The hyperfine ground state of a metal ion with 9 nuclei

A spin 1, S₁, has H = Σ A S₁·I (model values, MHz) with 1 × ⁵¹V (I = 7/2, A = 24), 4 × ¹⁴N (I = 1, A = 8), 2 × ¹H (I = 1/2, A = 6) and 2 × ¹⁹F (I = 1/2, A = 5). Bound the lowest energy E₀.

Bounds are rounded outwards (lower ones down, upper ones up), term by term in the sums for δ. Errors come from the printed bounds.

E₀ is at least the sum of the minima of H's parts, and for spins a ≤ b a dot product lies between −a(b+1) and ab. Nucleus by nucleus, E₀ ≥ −24×1×(7/2 + 1) − 4×8×1×(1 + 1) − 2×6×(1/2)×(1 + 1) − 2×5×(1/2)×(1 + 1) = −194.

Call the groups' total spins S₂ to S₅. A star of bonds has no sign problem, so by Perron–Frobenius the ground state has each at its largest size, K = 7/2 for S₂, 4×1 = 4 for S₃, 2×1/2 = 1 for S₄ and 2×1/2 = 1 for S₅. Lieb–Mattis gives its total spin, S = |7/2 + 4 + 1 + 1 − 1| = 17/2. The collinear state gives E₀ ≤ −1×(24×7/2 + 8×4 + 6×1 + 5×1) = −127, and group by group E₀ ≥ −24×1×(7/2 + 1) − 8×1×(4 + 1) − 6×1×(1 + 1) − 5×1×(1 + 1) = −170.

Slice the couplings into nested layers, each with one coupling to a sum of spins S(…):
  16 S₁·S₂ ≥ −16×1×(7/2 + 1) = −72
  2 S₁·S(2,3) ≥ −2×1×(15/2 + 1) = −17
  S₁·S(2,3,4) ≥ −1×1×(17/2 + 1) = −9.5
  5 S₁·S(2,3,4,5) ≥ −5×1×(19/2 + 1) = −52.5
So E₀ ≥ −151.

Split S₁ into 2 spins 1/2, and minimize each alone. For spin 1/2 and A > 0 the ground state has every group up and the central spin down, mixed with single flip-flops. Its energy is −ΣAK/2 − δ, where the secular equation reads δ = Σ A²K/(2ΣAK + 2δ − A). Here 2ΣAK = 254 and A²K = 24²×7/2 = 2016, 8²×4 = 256, 6²×1 = 36, 5²×1 = 25. The right side falls with δ, so upper and lower bounds alternate, starting from half the largest A:
  δ ≤ 12 gives δ ≥ 2016/254 + 256/270 + 36/272 + 25/273 ≥ 7.937 + 0.948 + 0.132 + 0.091 = 9.108
  δ ≥ 9.108 gives δ ≤ 2016/248.216 + 256/264.216 + 36/266.216 + 25/267.216 ≤ 8.122 + 0.969 + 0.136 + 0.094 = 9.321
  δ ≤ 9.321 gives δ ≥ 2016/248.642 + 256/264.642 + 36/266.642 + 25/267.642 ≥ 8.108 + 0.9673 + 0.135 + 0.0934 = 9.3037
  δ ≥ 9.3037 gives δ ≤ 2016/248.6074 + 256/264.6074 + 36/266.6074 + 25/267.6074 ≤ 8.1092 + 0.9675 + 0.1351 + 0.0935 = 9.3053
So E₀ ≥ −2×(254/4 + 9.3053) = −145.6106.

From above, couple spins of sizes a and b to c (a ⊗ b → c), step by step. In a coupled state Sᵢ acts as gᵢS(X) (projection theorem), with g = 1 at first. Joining X to Y adds the energy G times the product S(X)·S(Y), where G = Σ A gᵢgⱼ over the bonds between them:
  Align S(2,3) to 15/2: g = 7/15 for spin 7/2 and 8/15 for spin 4.
  Align S(4,5) to 2: g = 1/2.
  S₁ with S(2,3), 1 ⊗ 15/2 → 13/2: product (48.75 − 2 − 63.75)/2 = −8.5, G = 24×(7/15) + 8×(8/15) = 232/15, energy −1972/15; g scales by (2 − 8.5)/48.75 = −2/15 and 17/15.
  S(1,2,3) with S(4,5), 13/2 ⊗ 2 → 17/2: product (80.75 − 48.75 − 6)/2 = 13, G = 6×(−2/15)×(1/2) + 5×(−2/15)×(1/2) = −11/15, energy −143/15.
So E₀ ≤ −1972/15 − 143/15 = −141, with S = 17/2.

Diagonalizing 15 states certifies −145.35 ≤ E₀ ≤ −145.34 MHz. Measured from the upper end, and relative to the 18.34 that it gains below the collinear state, the errors are 265% for nuclei, 134% for groups, 31% for layers, 1.5% for δ and 24% for the coupled state. At total Sᶻ = 17/2, ⟨Sᶻ⟩ ≈ −0.855 for S₁, 3.375 for S₂, 3.984 for S₃, 0.998 for S₄ and 0.998 for S₅.